²⁶Mg in the p1/2–s1/2–d5/2 shell model with pairing and quadrupole forces, spin 5

²⁶Mg is modelled as six protons and eight neutrons outside an inert ¹²C core, in the finite basis of the orbits 0p1/2, 1s1/2 and 0d5/2 at ε = 0, 3.1 and 3.9 MeV. They interact only through isovector pairing of time-reversed states, with G = 1 MeV (so that a J = 0 pair in one orbit gains (j + ½)G), and the force −0.2 MeV·(r₁r₂/b²)² P₂(cos θ₁₂) between distinct nucleons, for oscillator orbitals of length b. Bound E, the lowest of the 155 levels with spin I = 5 and either parity.

After allowing for any numerical error, bounds are rounded outwards (lower ones down, upper ones up). Gaps come from the printed numbers.

Diagonal elements of the interaction V, in MeV:
p1/2–p1/2, J = 0, 1: −1.00, 0
p1/2–s1/2, J = 0, 1: 0, 0 (T = 0) and 0, 0 (T = 1)
p1/2–d5/2, J = 2, 3: 0, 0 (T = 0) and 0, 0 (T = 1)
s1/2–s1/2, J = 0, 1: −1.00, 0
s1/2–d5/2, J = 2, 3: 0.08, −0.40 (T = 0) and −0.08, 0.40 (T = 1)
d5/2–d5/2, J = 0…5: −3.56, −0.37, −0.06, 0.23, 0.28, −0.20
Between J = 0 pairs in p1/2, s1/2, d5/2, V ≈ [−1.00, −1.00, −1.73; −1.00, −1.00, −2.42; −1.73, −2.42, −3.56].

Average over all determinants of protons (p1/2)² (s1/2)² (d5/2)², neutrons (p1/2)² (s1/2)² (d5/2)⁴. Pair counts times means of the unrounded V, isospin 0 then 1, are 3·0 + 3·(−1.000) for p1/2–p1/2, 3·0 + 3·(−1.000) for s1/2–s1/2, 6·(−0.200) + 18·0.200 for s1/2–d5/2 and (14/3)·(−0.080) + (31/3)·(−0.088) for d5/2–d5/2, with a mean of 0 for the other 40 pairs. With Σε = 35.8, this centroid, taken without regard to spin, is 30.92.

H is the sum over 91 pairs of V + (ε₁ + ε₂)/13, whose lowest eigenvalues, with their (J, T), are at least −5.371 (0⁺, 1), −0.198 (3⁺, 0), −0.135 (1⁺, 0), −0.089 (0⁺, 1), −0.001 (1⁺, 0) and 0.097 (2⁺, 1). So E ≥ 91·(−5.371) ≥ −488.77. By Yang's bound one pair state holds at most 14·8/(2·20) = 14/5 pairs, so filling the multiplets gives E ≥ (42/5)·(−5.371) + (98/5)·(−0.198) + (42/5)·(−0.135) + (42/5)·(−0.089) + (42/5)·(−0.001) + (189/5)·0.097 ≥ −47.23.

Minimizing ⟨H⟩ over two-body density matrices that obey necessary conditions gives a lower bound. Coupled to good angular momentum, the matrix has 30 entries, with ⟨I²⟩ = 30 (which fixes the spin only on average) and ⟨T²⟩ ≥ 2. D, Q and G require ⟨O†O⟩ ≥ 0 for O = aa, a†a† and a†a, and T1 and T2 require ⟨O†O + OO†⟩ ≥ 0 for a†a†a† and a†a†a, in blocks labelled by the rank, parity and isospin of O. Where a row's optimum clearly violates a block not yet imposed, one is named. The last row gives up isospin averaging, to fix exactly Z = 6 valence protons.
conditions | blocks, largest size | E ≥ | gap | violated eigenvalue | time
D | 16, 3 | −289.74 | 10047% | G(1⁺, 0): −11 | 20 ms
DQ | 32, 3 | −14.90 | 1350% | G(1⁺, 0): −2.0 | 40 ms
DG | 36, 3 | 16.34 | 361% | Q(3⁺, 0): −0.23 | 30 ms
DQG | 52, 3 | 18.44 | 295% | T2(5/2⁺, 1/2): −0.19 | 50 ms
+T1 | 75, 8 | 18.78 | 284% | T2(5/2⁺, 1/2): −0.19 | 90 ms
+T2 | 102, 24 | 23.03 | 150% | – | 0.2 s
+sharp Z | 110, 48 | 23.33 | 140% | – | 1 s
From above, diagonalization in the better parity sector (150 states, 80 ms) gives 27.76. So 23.33 ≤ E ≤ 27.76 MeV, with the lower bound from the +sharp Z row, whose own certificate isn't printed. Gaps to that upper bound are shares of 3.16 MeV, the trial state's gain below the centroid.

In the trial state, the DQG certificate's squares make up its gap of 9.32 MeV (G 78%, Q 22%). Of its 20 G blocks, these matter most. Listed, from unrounded values, are the lowest eigenvalue at the DQ optimum, the MeV lost if the block is dropped, its squares' value in the trial state, and the main transitions in its leading square.
block | eigenvalue | loss | value | transitions
(3⁺, 0) | −0.74 | 3.9 | 3.51 | 40% d5/2→s1/2, 35% d5/2→d5/2, 25% s1/2→d5/2
(1⁺, 0) | −2.00 | 2.5 | 0.78 | 46% p1/2→p1/2, 41% s1/2→s1/2, 13% d5/2→d5/2
(2⁺, 0) | −0.74 | 0.61 | 0.29 | 61% d5/2→s1/2, 39% s1/2→d5/2
(2⁻, 0) | −0.47 | 0.33 | 0.16 | 94% d5/2→p1/2, 6% p1/2→d5/2
(3⁻, 0) | −0.47 | 0.22 | 0.16 | 94% d5/2→p1/2, 6% p1/2→d5/2
(1⁻, 0) | −1.24 | 0.18 | 0.17 | 90% s1/2→p1/2, 10% p1/2→s1/2
(0⁻, 0) | −1.24 | 0.14 | 0.04 | 92% s1/2→p1/2, 8% p1/2→s1/2
(1⁺, 1) | −0.49 | 0.12 | 0.87 | 81% d5/2→d5/2, 15% s1/2→s1/2

The orbits' occupations (uncertified), and the number of pairs in the fullest J = 0 isotriplet:
optimum | p1/2 | s1/2 | d5/2 | pairs
DQ | 3.20 | 2.00 | 8.80 | 10.83
DQG | 3.88 | 2.91 | 7.21 | 3.51
+T1 | 3.79 | 2.82 | 7.39 | 3.59
+T2 | 3.87 | 3.17 | 6.96 | 3.11
diagonalization | 3.96 | 2.60 | 7.44 | 2.98

With ⟨H⟩ ≤ 27.76 added, the last rung proves that the lowest state has, on average, 2.71 to 4.00 nucleons in p1/2, 0.83 to 4.00 in s1/2 and 5.99 to 9.33 in d5/2.